The magnetization curve of a spin-½ Heisenberg strip with four sites, one triangle and one pendant spin per cell

Each cell n ∈ ℤ has spins aₙ, bₙ, cₙ and dₙ of length ½ (ħ = 1), and

H = H₀ − h Sᶻ_total, with H₀ = Σₙ [2 (aₙ·bₙ + aₙ·cₙ + cₙ·dₙ) + aₙ·aₙ₊₁ + bₙ·cₙ].

Bound M, the ground state's Sᶻ per cell, for h ≥ 0.

Bounds on energies, M and h are rounded outwards (lower ones down, upper ones up). Widths come from the printed bounds.

Let e(h) be the ground-state energy per cell. At h = 3.2, the translates of

K = 2 a₁·b₁ + 2 a₁·c₁ + a₁·a₂ + b₁·c₁ + 2 c₁·d₁ − 3 aᶻ₁ − 0.2 aᶻ₂ − 3.2 bᶻ₁ − 3.2 cᶻ₁ − 3.2 dᶻ₁

add up to H. The lowest sectors of K begin at −3.016 for total Sᶻ = −½ (10 states), −5.050 for ½ (10), −5.280 for 3/2 (5) and −4.4 for 5/2 (1). So e(3.2) ≥ −5.280.

Below, L ≤ e comes in the same way from clusters of up to ten spins, with the best added operator that cancels between translates. These are separate certificates, which are not printed, and L(3.2) = −5.049 improves on the bound from K. A matrix-product state with ⟨H₀⟩ ≤ ε and magnetization m (both rounded safely) gives e ≤ U = ε − hm, rounded up. Reversing all spins shows that M ≥ 0 for h > 0. A ground state at h is a trial state at h′, so (h′ − h)M ≤ U(h) − L(h′), and the best h′ on each side gives the last column. A cluster certificate proves M = 2 for h > 4.698.

h | ε | m | U | L | proved M
0 | −3.1249 | 0 | −3.1249 | −3.1349 | within ±0.016
0.4 | −3.1249 | 0 | −3.1249 | −3.136 | 0 to 0.031
0.8 | −3.1249 | 0 | −3.1249 | −3.137 | 0 to 0.30
1.2 | −2.6934 | 0.4211 | −3.1987 | −3.242 | 0.15 to 0.67
1.6 | −2.1227 | 0.8234 | −3.4401 | −3.463 | 0.49 to 1.01
2 | −1.833 | 1 | −3.833 | −3.843 | 0.925 to 1.012
2.4 | −1.833 | 1 | −4.233 | −4.2419 | 0.975 to 1.020
2.8 | −1.833 | 1 | −4.633 | −4.6419 | 0.987 to 1.040
3.2 | −1.4897 | 1.1079 | −5.0349 | −5.049 | 0.99 to 1.45
3.6 | −0.2995 | 1.4623 | −5.5637 | −5.613 | 1.28 to 1.68
4 | 0.2599 | 1.61 | −6.1801 | −6.252 | 1.41 to 1.78
4.4 | 0.8389 | 1.7476 | −6.8505 | −6.907 | 1.54 to 1.88
4.8 | 2 | 2 | −7.6 | −7.6 | 2

The trial energy −3.1249 exceeds L(0.8) by at most 0.0121, so M ≤ 0.0121/(0.8 − h) below 0.8. For 0 < h ≤ 0.6, this keeps M within 0 to 0.061. The trial state at h = 0 has, averaged over n, ⟨aₙ·bₙ⟩ = −0.694, ⟨aₙ·cₙ⟩ = −0.150, ⟨aₙ·aₙ₊₁⟩ = −0.109, ⟨bₙ·cₙ⟩ = 0.119 and ⟨cₙ·dₙ⟩ = −0.724.

The trial energy −1.833 − h exceeds L(1.6) by at most 0.03 and L(3.2) by at most 0.016, so 1 − 0.03/(h − 1.6) ≤ M ≤ 1 + 0.016/(3.2 − h) in between. For 2.2 ≤ h ≤ 2.6, this keeps M within 0.950 to 1.027, where 1 is 1/2 of saturation. The trial state at h = 2 has, averaged over n, ⟨aᶻₙ⟩ = 0.112, ⟨bᶻₙ⟩ = 0.486, ⟨cᶻₙ⟩ = −0.017, ⟨dᶻₙ⟩ = 0.420, ⟨aₙ·bₙ⟩ = −0.024, ⟨aₙ·cₙ⟩ = −0.619, ⟨aₙ·aₙ₊₁⟩ = −0.107, ⟨bₙ·cₙ⟩ = 0.062 and ⟨cₙ·dₙ⟩ = −0.251.

At h = 2.4, the rows 2 and 3.2 give (−3.843 + 4.233)/0.4 ≤ M ≤ (−4.233 + 5.049)/0.8. That interval depends on the cluster (a run of sites in the order a₁, b₁, c₁, d₁, a₂, …) as follows. The row a₁…a₂ beats the −5.280 of K on the same cluster, because K has only simple weights and no other added operator.

best of up to three clusters of each length, by the sum of both L | L(2) | L(3.2) | M(2.4) | width, as a part of saturation | time
a₁…a₂ | −3.933 | −5.276 | 0.75 to 1.31 | 28% | 0.09 s
a₁…b₂ | −3.931 | −5.261 | 0.75 to 1.29 | 27% | 0.1 s
a₁…c₂ | −3.918 | −5.155 | 0.78 to 1.16 | 19% | 0.2 s
a₁…d₂ | −3.905 | −5.149 | 0.82 to 1.15 | 17% | 0.3 s
a₁…a₃ | −3.848 | −5.051 | 0.962 to 1.023 | 3.1% | 2 s
first table (up to 10 spins) | −3.843 | −5.049 | 0.975 to 1.020 | 2.3% | 9 s

The rounded table can't prove an exactly flat plateau, but it limits how wide one can be. A state of magnetization M has ⟨H₀⟩ ≥ L + hM for every row of the first table. To be a ground state it must lie at or below every trial energy, which is possible only between the fields listed here for chosen values of M.

M | ⟨H₀⟩ ≥ | lowest h | highest h
0 | −3.1349 | 0 | (−2.6934 + 3.1349)/0.4211 ≤ 1.05
1 | −1.8419 | (−1.8419 + 2.1227)/(1 − 0.8234) ≥ 1.59 | (−1.4897 + 1.8419)/(1.1079 − 1) ≤ 3.27